Weighted Anderson clusters for the spin-½ Heisenberg chain of linked isosceles triangles

Each cell n ∈ ℤ has spins aₙ, bₙ and cₙ of length ½ (ħ = 1), and

H = Σₙ [aₙ·bₙ + bₙ·cₙ + 0.5 aₙ·cₙ + 0.25 cₙ·aₙ₊₁].

Bound the ground-state energy per cell, e, by sharing each coupling among its copies in a finite cluster, equally and then optimally.

Gaps come from the printed, rounded bounds.

If the translates of K add up to H, then e is at least K's lowest level. All bounds are verified and rounded outwards. On the consecutive sites a₁, b₁, c₁, a₂ (written a₁…a₂), equal shares give

K = a₁·b₁ + b₁·c₁ + (1/2) a₁·c₁ + (1/4) c₁·a₂.

For total spin 0, with a₁ + b₁ of length 0 or 1, the matrix is [[−15/16, √3/8], [√3/8, −7/16]]. The sectors of K begin at −(11 + 2√7)/16 ≈ −1.0182 for total spin 0 (2 multiplets), −0.839 for 1 (3) and 0.6875 for 2 (1). So e ≥ −1.019.

On a₁…b₂, equal shares give

K = (1/2) (a₁·b₁ + a₂·b₂ + a₁·c₁) + b₁·c₁ + (1/4) c₁·a₂.

The sectors of K begin at −1.1342 for total spin ½ (5 multiplets), −0.640 for 3/2 (4) and 0.6875 for 5/2 (1). So e ≥ −1.135.

The lowest multiplet has ⟨a₁·b₁⟩ = −0.01 and ⟨a₂·b₂⟩ = −0.74. To first order, moving part of a positive coupling to a copy with a higher mean raises the level. Optimizing and rounding gives

K = 0.85 a₁·b₁ + 0.15 a₂·b₂ + b₁·c₁ + 0.5 a₁·c₁ + 0.25 c₁·a₂.

The sectors of K begin at −0.966 for total spin ½, −0.751 for 3/2 and 0.6875 for 5/2. So e ≥ −0.966.

Matrix-product states of bond dimension χ give e ≤ −0.921 (χ = 2), −0.9374 (χ = 4), −0.9393 (χ = 8) and −0.9396 (χ = 16 to 48). For 13 of the 30 clusters tried, picked by their results, the table has the lower bound with equal shares, that level's total spin, and the bound with optimized shares. A gap is the distance to −0.9396 as a fraction of |e| ≈ 0.9396.

cluster | spins | states | equal shares | total spin | gap | optimized | gap | time
a₁…a₂ | 4 | 16 | −1.019 | 0 | 8.5% | −1.019 | 8.5% | 0.01 s
c₁…a₃ | 5 | 32 | −0.966 | ½ | 2.8% | −0.966 | 2.8% | 0.01 s
a₁…c₂ | 6 | 64 | −0.999 | 0 | 6.3% | −0.966 | 2.8% | 0.02 s
a₁…a₃ | 7 | 128 | −0.962 | ½ | 2.4% | −0.954 | 1.5% | 0.03 s
c₁…a₄ | 8 | 256 | −0.972 | 0 | 3.4% | −0.953 | 1.4% | 0.1 s
a₁…c₃ | 9 | 512 | −0.956 | ½ | 1.7% | −0.9468 | 0.77% | 0.1 s
a₁…a₄ | 10 | 1024 | −0.965 | 0 | 2.7% | −0.9468 | 0.77% | 0.2 s
b₁…b₄ | 10 | 1024 | −1.089 | 0 | 16% | −0.950 | 1.1% | 0.2 s
c₁…c₄ | 10 | 1024 | −0.965 | 0 | 2.7% | −0.9468 | 0.77% | 0.2 s
c₁…a₅ | 11 | 2048 | −0.958 | ½ | 2.0% | −0.9458 | 0.66% | 0.3 s
a₁…c₄ | 12 | 4096 | −0.958 | 0 | 2.0% | −0.9458 | 0.66% | 0.7 s
a₁…a₅ | 13 | 8192 | −0.953 | ½ | 1.4% | −0.9440 | 0.47% | 1 s
c₁…a₆ | 14 | 16384 | −0.959 | 0 | 2.1% | −0.9440 | 0.47% | 4 s

So −0.9440 ≤ e ≤ −0.9396. The lower bound comes from the row a₁…a₅, by a separate certificate that is not printed. Optimized, a₁…c₃ already beats the −0.953 of 13 spins with equal shares. The cluster b₁…b₄, which cuts a₁·b₁, a₁·c₁ on the left and b₄·c₄, a₄·c₄ on the right, leaves an optimized gap of 0.0104, which is 1.4 times the 0.0072 of a₁…a₄, which cuts c₀·a₁ on the left and a₄·b₄, a₄·c₄ on the right. On c₁…a₅ optimizing gains 0.0122. With the rest kept equal, reweighting aₙ·bₙ and bₙ·cₙ alone recovers 17% of the unrounded gain; aₙ·cₙ alone, 2%; cₙ·aₙ₊₁ alone, 79% (separate gains need not add up).

On c₁…a₆, the rounded shares below, listed from left to right, prove e ≥ −0.9459. This cluster's −0.9440 in the table above uses the shares before rounding. At the optimum, some state of the lowest level gives all copies of a term one mean. The means are uncertified.

term | copies' means at equal shares | new shares | common mean at the optimum | trial state
aₙ·bₙ | −0.40, −0.55, −0.43, −0.58 | 0.12, 0.36, 0.37, 0.15 | −0.489 | −0.488
bₙ·cₙ | −0.58, −0.43, −0.55, −0.40 | 0.14, 0.38, 0.36, 0.12 | −0.489 | −0.488
aₙ·cₙ | 0.23, 0.24, 0.24, 0.23 | 0.07, 0.18, 0.18, 0.07 | 0.230 | 0.229
cₙ·aₙ₊₁ | −0.57, −0.15, −0.42, −0.15, −0.57 | 0.01, 0.06, 0.11, 0.06, 0.01 | −0.326 | −0.311

Periodic rings have the uncertified energies per cell −0.9193 for 3 cells (above [−0.9440, −0.9396]), −0.9456 for 4 (below) and −0.9322 for 5 (above).

With coupling J on cₙ·aₙ₊₁, the cluster a₁…b₂ has these rounded best shares. The upper bounds use χ ≤ 16.

J | equal-share bound | shares of aₙ·bₙ | e ≥ | e ≤
0.125 | −1.128 | 0.9, 0.1 | −0.921 | −0.903
0.375 | −1.147 | 0.75, 0.25 | −1.021 | −0.981
0.5 | −1.166 | 0.75, 0.25 | −1.071 | −1.027
0.75 | −1.224 | 0.6, 0.4 | −1.188 | −1.132